Randomly cut springs in a harmonic zigzag chain: the zero-point energy

Atoms of mass 1 on the infinite zigzag chain (short bonds join i to i + 1, and long bonds i to i + 2) have one displacement x each. A site has 2 short bonds and 2 long bonds. A bond costs ½K(x_i − x_j)², with K = 4 (short) and 1 (long), and each site has a tether 2x². Independently, with probability 1/3, each bond is removed.
Bound the quantum ground-state energy per atom, e, with ħ = 1.

Bounds and ranges, including those in percent, are rounded outwards (lower ends down, upper ends up). Gaps and other percentages come from the printed bounds.

Let ξ = 1 or 0 be the factor on a bond's stiffness, so that ξ_k = ⟨ξᵏ⟩ = 2/3 for every k ≥ 1. With D the force-constant matrix in mass-weighted coordinates, e = ½ tr √D per atom. This is 1.819990 to 1.819991 if every ξ = 1, and 0.999999 to 1.000001 if every ξ = 0. It is jointly concave in the ξ's and, as a trace norm, jointly convex in their square roots. By Jensen's inequality, the uniform crystal with ξ = 2/3 gives e ≤ 1.601, and that with ξ = 4/9 = ⟨√ξ⟩² gives e ≥ 1.433. Raising one ξ lowers D^(−1/2), and with it the slope of e in any other, so e is also concave in the probability. Two pure domains thus give e ≥ 2/3 × 1.819990 + 1/3 × 0.999999 ≥ 1.546.

At most μ₀ = 1 mode per atom can have ω > 0. The moments μ_k = tr Dᵏ per atom are sums over closed walks on the springs. Staying on one has the weight K(1/m_i + 1/m_j), and stepping to another at the same atom ±K/m (a tether is a spring with one end fixed). Using one bond j times brings a factor ξ_j:
μ₁ = 4 + 10ξ₁ = 32/3
μ₂ = 16 + 80ξ₁ + 68ξ₂ + 66ξ₁² = 144
μ₃ = 64 + 480ξ₁ + 816ξ₂ + 792ξ₁² + 520ξ₃ + 1260ξ₁ξ₂ + 144ξ₁³ = 6688/3
μ₄ = 256 + 2560ξ₁ + 6528ξ₂ + 6336ξ₁² + 8320ξ₃ + 20160ξ₁ξ₂ + 2304ξ₁³ + 4112ξ₄ + 12576ξ₁ξ₃ + 5778ξ₂² + 7044ξ₁²ξ₂ − 1024ξ₁⁴ = 3005384/81

Now 2e sums ω over the modes, and μ_k sums ω²ᵏ. By Hölder's inequality, e ≤ ½√(μ₀μ₁) ≤ 1.6330 and e ≥ ½√(μ₁³/μ₂) ≥ 1.4515. Polynomials that are nonnegative for ω ≥ 0 and have no odd power beyond ω, summed over the modes, do better:
(ω − 3)²(ω − 4)²(ω² + 14ω + 61) = ω⁶ − 62ω⁴ + 2245ω² − 8232ω + 8784 ≥ 0, so 16464e ≤ 8784μ₀ + 2245μ₁ − 62μ₂ + μ₃, or e ≤ 1.5812.
ω(ω − 3)²(ω − 4)²(61ω³ + 854ω² + 4309ω + 8232) = 61ω⁸ − 3194ω⁶ + 64621ω⁴ − 762480ω² + 1185408ω ≥ 0, so 2370816e ≥ 762480μ₁ − 64621μ₂ + 3194μ₃ − 61μ₄, or e ≥ 1.5542.

Such polynomials with n double roots need the moments up to μ_2n, and the best roots are Gauss nodes. The moments are exact, from an expansion in the fluctuations of ξ with the listed number of terms.
n | μ_2n/μ_(2n−1) | terms | e ≥ | e ≤ | gap/upper bound | seconds from n − 1 to n
2 | 16.6 | 91 | 1.5601 | 1.5783 | 1.2% | 0.002
3 | 17.8 | 561 | 1.57388 | 1.57592 | 0.13% | 0.005
4 | 18.3 | 3044 | 1.575452 | 1.575734 | 0.018% | 0.01
5 | 18.6 | 15368 | 1.575680 | 1.575716 | 0.0023% | 0.06
6 | 18.8 | 74491 | 1.575709 | 1.575714 | 0.00032% | 0.4
In all, 1.575709 ≤ e ≤ 1.575714.

The random mixture lies 1.878% to 1.879% above two pure domains. At other probabilities, with n = 7:
probability | μ₁ | μ₂ | e ≥ | e ≤ | excess over domains
0.1 | 13 | 202.66 | 1.749430 | 1.749432 | 0.658% to 0.659%
0.25 | 11.5 | 164.125 | 1.639274 | 1.639276 | 1.503% to 1.504%
0.5 | 9 | 106.5 | 1.443231 | 1.443232 | 2.357% to 2.358%
0.75 | 6.5 | 57.125 | 1.230395 | 1.230397 | 2.107% to 2.108%
0.9 | 5 | 31.46 | 1.094276 | 1.094277 | 1.134% to 1.135%